Intermediate Hamiltonians for the Deutsch potential in two dimensions

In the continuum in two dimensions, H = −½∇² + V(r) in atomic units, with V(r) = −(1 − e^(−0.02r))/r. Bound the lowest level E with m = 0 and with |m| = 1, by splitting off a solvable Coulomb Hamiltonian H₀ and projecting the rest on N functions. Errors, in brackets, are relative to the binding energy.

Bounds are rounded outwards (lower ones down, upper ones up), and the Sturmians' κ and Z in the safe direction. Errors come from the printed numbers; those marked "under" are worst cases, rounded up.

Write H = H₀ + W with W > 0. By Cauchy–Schwarz, W ≥ Σ|i⟩(B⁻¹)ᵢⱼ⟨j| for any N functions, where Bᵢⱼ = ⟨i|1/W|j⟩. Bazley takes H₀'s lowest eigenstates, so the levels are bounded below by those of an N×N matrix, but capped at the first level of H₀ that is left out. Ritz's upper bound uses ⟨i|W|j⟩ in place of B⁻¹. Integrals and eigenvalues are enclosed in interval arithmetic, and errors are measured from the middle of a validated node count's interval. The tables give that matrix's lowest eigenvalue, the cap, and the resulting bounds.

For m = 0, −0.0157017743 < E < −0.0157017742, and the next level is between −0.01174 and −0.01173. The base potential −1.05/r leaves W = 0.05/r + e^(−0.02r)/r. H₀'s levels begin −2.205, −0.245 and −0.0882, and its first two reduced radial functions are √r e^(−21r/10) and (1 − 7r/5)√r e^(−7r/10). In the first, ⟨1/W⟩ ≈ 0.459739, whose inverse 2.17515 replaces ⟨W⟩ = 92631/21100 ≈ 4.39009. For N = 2, with normalized functions, B ≈ [[0.459739, −0.153413], [−0.153413, 3.42558]] and B⁻¹ ≈ [[2.20815, 0.0988908], [0.0988908, 0.296350]].
N | matrix's lowest | cap | lower | Ritz | lower, next level
1 | −0.02985 | −0.245 | −0.245 (1460%) | 2.19 (14000%) | −0.245 (1990%)
2 | −0.07454 | −0.0882 | −0.0882 (462%) | 0.0371 (336%) | −0.0882 (652%)
3 | −0.07454 | −0.045 | −0.0746 (375%) | −0.0083 (47%) | −0.0450 (283%)
4 | −0.07454 | −49/1800 | −0.0746 (375%) | −0.0143 (8.9%) | −0.0273 (133%)
6 | −0.07454 | −441/33800 | −0.0746 (375%) | −0.01530 (2.6%) | −0.0143 (22%)
The cap sets the lower bound on E at N = 1 and 2.

Bound Coulomb states are not complete, but the Sturmians Sₙ, which are √r e^(−κr) times Laguerre polynomials orthonormal in the weight 1/r, are. With a base −Z/r, they make H₀ + ½κ² diagonal, with entries κ(n + 0.5) − Z for n = 0, 1, …. Projecting W on Sₙ/r then proves E ≥ −½κ² if that diagonal plus B⁻¹ is positive, and no omitted entry is negative. Any Z ≥ 1 keeps W positive, and Z is taken about as large as the omitted entries allow. The Ritz column uses its own κ, at which −½κ² is its result. For N = 1, κ = 0.7 and Z = 1.05 give the entries −0.7 and 0, and B⁻¹ ≈ 1.03572 lifts the first to 0.34. For N = 2, κ = 0.42 and Z = 1.05 give the entries −0.84, −0.42 and 0. Then B ≈ [[0.9744511, −0.02255359], [−0.02255359, 1.020544]], and the sum [[0.186744, 0.0226906], [0.0226906, 0.560371]] has determinant 0.10.
N | κ | Z | lower | Sturmian Ritz | time
1 | 0.7 | 1.05 | −0.245 (1460%) | −0.0092 (41%) | 30 ms
2 | 0.42 | 1.05 | −0.0882 (462%) | −0.0142 (9.6%) | 0.1 s
3 | 0.3 | 1.05 | −0.0450 (187%) | −0.01541 (1.9%) | 0.2 s
4 | 0.234 | 1.05 | −0.0274 (75%) | −0.015668 (0.22%) | 0.3 s
6 | 0.177210505 | 1.15 | −0.0157017816 (0.000047%) | −0.015701738 (0.00023%) | 0.5 s
From below, three Sturmians beat the best result with six bound states.

For |m| = 1, −0.0132052189 < E < −0.0132052188, and the next level is between −0.01027002 and −0.01027001. With the base −1.05/r, H₀'s levels begin −0.245, −0.0882 and −0.045, and its first two reduced radial functions are r^(3/2) e^(−7r/10) and (1 − 7r/25)r^(3/2) e^(−21r/50). In the first, ⟨1/W⟩ ≈ 2.91357, whose inverse 0.343222 replaces ⟨W⟩ = 50525377/107373300 ≈ 0.470558. For N = 2, with normalized functions, B ≈ [[2.913570, −1.186194], [−1.186194, 9.868845]] and B⁻¹ ≈ [[0.360881, 0.0433764], [0.0433764, 0.106543]].
N | matrix's lowest | cap | lower | Ritz | lower, next level
1 | 0.0982 | −0.0882 | −0.0882 (568%) | 0.226 (1810%) | −0.0882 (759%)
2 | 0.00184 | −0.045 | −0.0450 (241%) | 0.0085 (164%) | −0.0450 (338%)
3 | −0.01074 | −49/1800 | −0.0273 (107%) | −0.0094 (29%) | −0.0273 (166%)
4 | −0.012997 | −441/24200 | −0.0183 (39%) | −0.01274 (3.5%) | −0.0183 (78%)
6 | −0.013206192 | −0.0098 | −0.01320620 (0.0074%) | −0.01320429 (0.0070%) | −0.0102752 (0.050%)
The cap sets the lower bound on E at N = 1, 2, 3 and 4.

The deeper base −1.2/r, tuned for N = 6, has the levels −0.32, −0.1152 and −72/1225. In its lowest state, ⟨1/W⟩ ≈ 2.19457, whose inverse 0.455670 replaces ⟨W⟩ = 24731528/39858075 ≈ 0.620490. For N = 2, with normalized functions, B ≈ [[2.19457, −0.872389], [−0.872389, 7.21283]] and B⁻¹ ≈ [[0.478685, 0.0578968], [0.0578968, 0.145644]].
N | matrix's lowest | cap | lower | Ritz | lower, next level
1 | 0.1357 | −0.1152 | −0.116 (778%) | 0.301 (2380%) | −0.116 (1030%)
2 | 0.00817 | −72/1225 | −0.0588 (345%) | 0.0166 (226%) | −0.0588 (473%)
3 | −0.00905 | −8/225 | −0.0356 (170%) | −0.0073 (45%) | −0.0356 (247%)
4 | −0.012599 | −72/3025 | −0.0239 (81%) | −0.01221 (7.5%) | −0.0239 (133%)
6 | −0.013205948 | −8/625 | −0.01320595 (0.0055%) | −0.01320436 (0.0065%) | −0.0128 (25%)
The cap sets the lower bound on E at N = 1, 2, 3 and 4.

With Sturmians, the entries are κ(n + 1.5) − Z. For N = 1, κ = 0.42 and Z = 1.05 give the entries −0.42 and 0, and B⁻¹ ≈ 0.980343 lifts the first to 0.56. For N = 2, κ = 0.3 and Z = 1.05 give the entries −0.6, −0.3 and 0. Then B ≈ [[1.048806, −0.05912386], [−0.05912386, 1.121240]], and the sum [[0.356308, 0.0504269], [0.0504269, 0.594529]] has determinant 0.21.
N | κ | Z | lower | Sturmian Ritz | time
1 | 0.42 | 1.05 | −0.0882 (568%) | −0.0085 (36%) | 30 ms
2 | 0.3 | 1.05 | −0.0450 (241%) | −0.0119 (9.9%) | 80 ms
3 | 0.234 | 1.05 | −0.0274 (107%) | −0.01292 (2.2%) | 0.1 s
4 | 0.191 | 1.05 | −0.0183 (39%) | −0.013170 (0.27%) | 0.2 s
6 | 0.1625128862 | 1.21 | −0.01320521910 (under 3×10⁻⁶%) | −0.013205198 (0.00016%) | 0.4 s
From below, six Sturmians beat the best result with six bound states.